A particle in a convex heptagon

The vertices are A(1, 0), B(5, 0), C(10, 1), D(9, 6), E(2, 6), F(0, 5) and G(0, 1). Bound the lowest eigenvalue λ of the continuum −∇² with hard walls.

Bounds are rounded outwards (lower ones down, upper ones up), and mean energies are rounded up. Gaps and errors come from the printed bounds.

Each side has a linear function d that vanishes on it, and a point's distance from it is d/|∇d|.

side | function | length | value at (5, 3) | length/distance
AB | d₁ = y | 4 | 3 | 4/3
BC | d₂ = 5y + 5 − x | √26 | 15 | 26/15
CD | d₃ = 51 − 5x − y | √26 | 23 | 26/23
DE | d₄ = 6 − y | 7 | 3 | 7/3
EF | d₅ = x + 10 − 2y | √5 | 9 | 5/9
FG | d₆ = x | 4 | 5 | 4/5
GA | d₇ = x + y − 1 | √2 | 7 | 2/7

The area is S = 53.5, the perimeter P = 28.848, and the last column adds up to Q = 8.1717. As d₁ + d₄ = 6, the inradius is R ≤ 6/(1 + 1) ≤ 3.000. With j = 2.4048255… the first zero of J₀, the classical inequalities for convex regions give:

name | inequality | bound
Hersch | λ ≥ (π/2R)² | 0.2741
Makai | λ ≥ (πP/4S)² | 0.1793
Faber–Krahn | λ ≥ πj²/S | 0.3395
Pólya–Szegő | λ ≤ j²Q/2S | 0.4417
Pólya | λ ≤ (πP/2S)² | 0.7175

Next, |∇ψ|² = (∂yψ)² + (∂xψ)². The longest chords in these directions are 6×(0, 1) (between E and (2, 0)) and 10×(1, 0) (between G and C). On a chord t×v, the squared derivative along v costs at least π²/t², so λ ≥ π²(1/36 + 1/100) ≥ 0.3728.

Barta's bound is the infimum of −∇²φ/φ for a positive φ. With φ = d₁^0.25 d₂^0.6 d₃^0.8 d₄^0.7 d₅^0.2 d₆^0.7 d₇^0.3 that ratio is

0.1875/d₁² + 6.24/d₂² + 4.16/d₃² + 0.21/d₄² + 0.8/d₅² + 0.21/d₆² + 0.42/d₇² − 1.5/(d₁d₂) + 0.4/(d₁d₃) + 0.35/(d₁d₄) + 0.2/(d₁d₅) − 0.15/(d₁d₇) + 4.2/(d₂d₄) + 2.64/(d₂d₅) + 0.84/(d₂d₆) − 1.44/(d₂d₇) − 1.12/(d₃d₄) + 0.96/(d₃d₅) + 5.6/(d₃d₆) + 2.88/(d₃d₇) − 0.56/(d₄d₅) + 0.42/(d₄d₇) − 0.28/(d₅d₆) + 0.12/(d₅d₇) − 0.42/(d₆d₇).

Exact Bernstein coefficients on 17 triangles show it to be at least 0.263. At (4.3, 3), where d = (3, 15.7, 26.5, 3, 8.3, 4.3, 6.3), it is 0.2638. This bound is below Faber–Krahn's.

Crouzeix–Raviart elements prove λ₂ ≥ 0.736, so Temple's bound is mean − variance/(0.736 − mean). The trial states are d₁d₂d₃d₄d₅d₆d₇ times a polynomial. The mean energy and variance below belong to the polynomial that is best for Temple, and Rayleigh's upper bound has its own.

degree | terms | mean | variance | Temple | Rayleigh | gap/Rayleigh | time
0 | 1 | 0.49441 | 0.114997 | 0.0184 | 0.49441 | 96% | 10 ms
1 | 3 | 0.4624 | 0.1034 | 0.0844 | 0.4424 | 81% | 10 ms
2 | 6 | 0.4668 | 0.09454 | 0.1156 | 0.4211 | 73% | 10 ms
4 | 15 | 0.4721 | 0.08044 | 0.1672 | 0.4063 | 59% | 20 ms
6 | 28 | 0.4765 | 0.06956 | 0.2084 | 0.4017 | 48% | 40 ms
8 | 45 | 0.4794 | 0.0618 | 0.2385 | 0.4002 | 40% | 60 ms

Lehmann–Goerisch with 786 quintic finite-element functions gives 0.3988540 ≤ λ ≤ 0.3988545. Measured from the latter, Temple's error at degree 8 is about 120 times Rayleigh's. At B, with 168.7°, ψ grows as r^1.07, but these polynomials as r².